The lowest energy per electron in the attractive Hubbard model on the triangular tube

Spin-½ electrons move on an infinite one-dimensional lattice with sites A, B and C in each cell. Each cell's bonds, with the far end's cell offset in brackets, are of two types:
  α (legs): A–A(1), B–B(1), C–C(1), with t = 1
  β (rungs): A–B, A–C, B–C, with t = 0.7
Each site has four bonds.

  H = −Σ_bonds t T_ij + Σ_sites U d_i,

with T_ij = Σ_σ (c†_iσ c_jσ + h.c.), n_i = n_i↑ + n_i↓ and d_i = n_i↑ n_i↓. Here U = −3. What is the least x = x_c for which H + xN ≥ 0 at every electron number N? Then −x_c is the infimum of the energy per electron.

Bounds are rounded outwards (lower ones down, upper ones up), and Lanczos's values of Δ up. Percentages come from the printed bounds.

A lower bound on x_c. A pair of energy Δ shows that x_c ≥ −Δ/2. At wave number k the one-electron levels solve ε³ + (6 cos k)ε² + (4.53 + 6 cos 2k)ε + 0.686 + 3.06 cos k + 2 cos 3k = 0. Apply c†_A↑ c†_A↓ + c†_B↑ c†_B↓ + c†_C↑ c†_C↓, summed over the cells R with phase exp(ikR) at k = 0, to the empty lattice. Lanczos's recursion from this state has the diagonal elements −3, −343/745, ≈−1.2983, ≈−0.40036, ≈−0.63452 and squared couplings 11.92, ≈13.641, ≈8.6456, ≈8.0774. Numbers marked ≈ are rounded from exact fractions, which the later steps use. Two vectors give Δ ≤ −5.4088, and further ones −6.4953, −6.8301 and −6.9257.
A larger basis has every configuration, up to translation, that H reaches in a few steps from a pair within one site. With 159 of them, the lowest Δ is about −7.026 at k = 0, −6.899 at π/6, −6.532 at π/3, −5.963 at π/2, −5.275 at 2π/3, −4.629 at 5π/6 and −4.335 at π. At k = 0 the proved bounds are:
steps | configurations | x_c is at least
1 | 15 | 2.7202
2 | 33 | 3.2677
3 | 51 | 3.4246
4 | 69 | 3.4767
6 | 105 | 3.5059
9 | 159 | 3.5129
12 | 213 | 3.5137
One electron at k = 0 has energy at most −3.4000, so x_c ≥ 3.4, which is no better.

An upper bound. Spread the terms of one cell of H + xN over equivalent places in a cluster operator h, or in several (I, II, …). The whole is then a positive sum of symmetric copies of these, so if the empty state is lowest in each, it is an exact ground state. The table has the least x for which this was proved, with each type of term's total shared equally and with the shares optimized. In equal sharing, each of several clusters counts once for every symmetric copy that it has per cell. All sites are equivalent. Sites are named by position, so B1 is site B of cell 1.
row | sites | bonds | equal weights | optimized | excess over 3.5137 | seconds
(a) | A0 A1; A0 B0 | 1α; 1β | 4.820 | 4.232 | 20% | <0.1
(b) | A0 B0 A1 | 1α 1β | 4.351 | 4.007 | 14% | <0.1
(c) | A0 B0 A1 B1 | 2α 2β | 3.899 | 3.899 | 11% | <0.1
(d) | A0 B0 C0 A1 | 1α 3β | 5.007 | 3.887 | 11% | <0.1
(e) | A0 B0 C0 A1 B1 | 2α 4β | 4.070 | 3.822 | 8.8% | 0.1
(f) | A0 A1 B1 C1 A2 | 2α 3β | 4.608 | 3.805 | 8.3% | 0.1
(g) | A0 B0 C0 A1 B1 C1 | 3α 6β | 3.777 | 3.777 | 7.5% | 0.2
(h) | A0 B0 A1 B1 C1 A2 | 3α 4β | 4.183 | 3.757 | 6.9% | 0.5
(i) | A0 B0 C0 A1 B1 C1 A2 | 4α 6β | 3.918 | 3.720 | 5.9% | 1
(j) | A0 B0 A1 B1 C1 A2 B2 | 4α 5β | 4.108 | 3.719 | 5.8% | 0.8

Row (a), with sites numbered from 1 as listed, has bonds α 12 in I and β 12 in II. At x = 4.24, take
  h on I = −3 T_12 − 5.294(d_1 + d_2)/2 + 7.48(n_1 + n_2)/2.
  h on II = −2.1 T_12 − 3.706(d_1 + d_2)/2 + 5.24(n_1 + n_2)/2.
With 1, 2, … electrons the lowest levels are all positive: about 0.74, 0.01, 5.57, 9.67 on I; 0.52, 0.01, 3.91, 6.77 on II. So x_c ≤ 4.24. The table's 4.232 has a separate certificate, not shown, with less rounded coefficients.

Row (b) has bonds α 13, β 12. At x = 4.01, take
  h = −3 T_13 − 2.1 T_12 − 6.319 d_1 − 0.463 d_2 − 2.218 d_3 + 6.923 n_1 + 1.783 n_2 + 3.324 n_3.
The levels are all positive: about 0.46, 0.008, 1.98, 3.43, 10.50, 15.06. So x_c ≤ 4.01. The table's 4.007 has a separate certificate.

Row (e) has bonds α 14 25, β 12 13 23 45. At x = 3.83, take
  h = −3(T_14 + T_25)/2 − 1.043 T_12 − 0.346(T_13 + T_23)/2 − 0.711 T_45 − 5.421(d_1 + d_2)/2 + 0.302 d_3 − 3.881(d_4 + d_5)/2 + 6.411(n_1 + n_2)/2 + 0.072 n_3 + 5.007(n_4 + n_5)/2.
The levels are all positive: about 0.005, 0.01, 0.17, 0.57, 2.18, 2.94, 5.55, 7.29, 11.07, 13.98. So x_c ≤ 3.83. The table's 3.822 has a separate certificate.

Row (g) has bonds α 14 25 36, β 12 13 23 45 46 56. At x = 3.78, take
  h = −3(T_14 + T_25 + T_36)/3 − 2.1(T_12 + T_13 + T_23 + T_45 + T_46 + T_56)/6 − 9(d_1 + d_2 + d_3 + d_4 + d_5 + d_6)/6 + 11.34(n_1 + n_2 + n_3 + n_4 + n_5 + n_6)/6.
The levels are all positive: about 0.19, 0.003, 0.94, 1.30, 2.32, 2.66, 4.27, 5.46, 7.78, 9.55, 11.94, 13.68. So x_c ≤ 3.78. The table's 3.777 has a separate certificate.

Row (j) is best, and equal weights reach only 3.777. Result: 3.5137 ≤ x_c ≤ 3.719. So no larger complex can lie more than 0.2053 per electron below the best of the trial states. The upper bound comes from row (j), by a separate certificate that is not shown.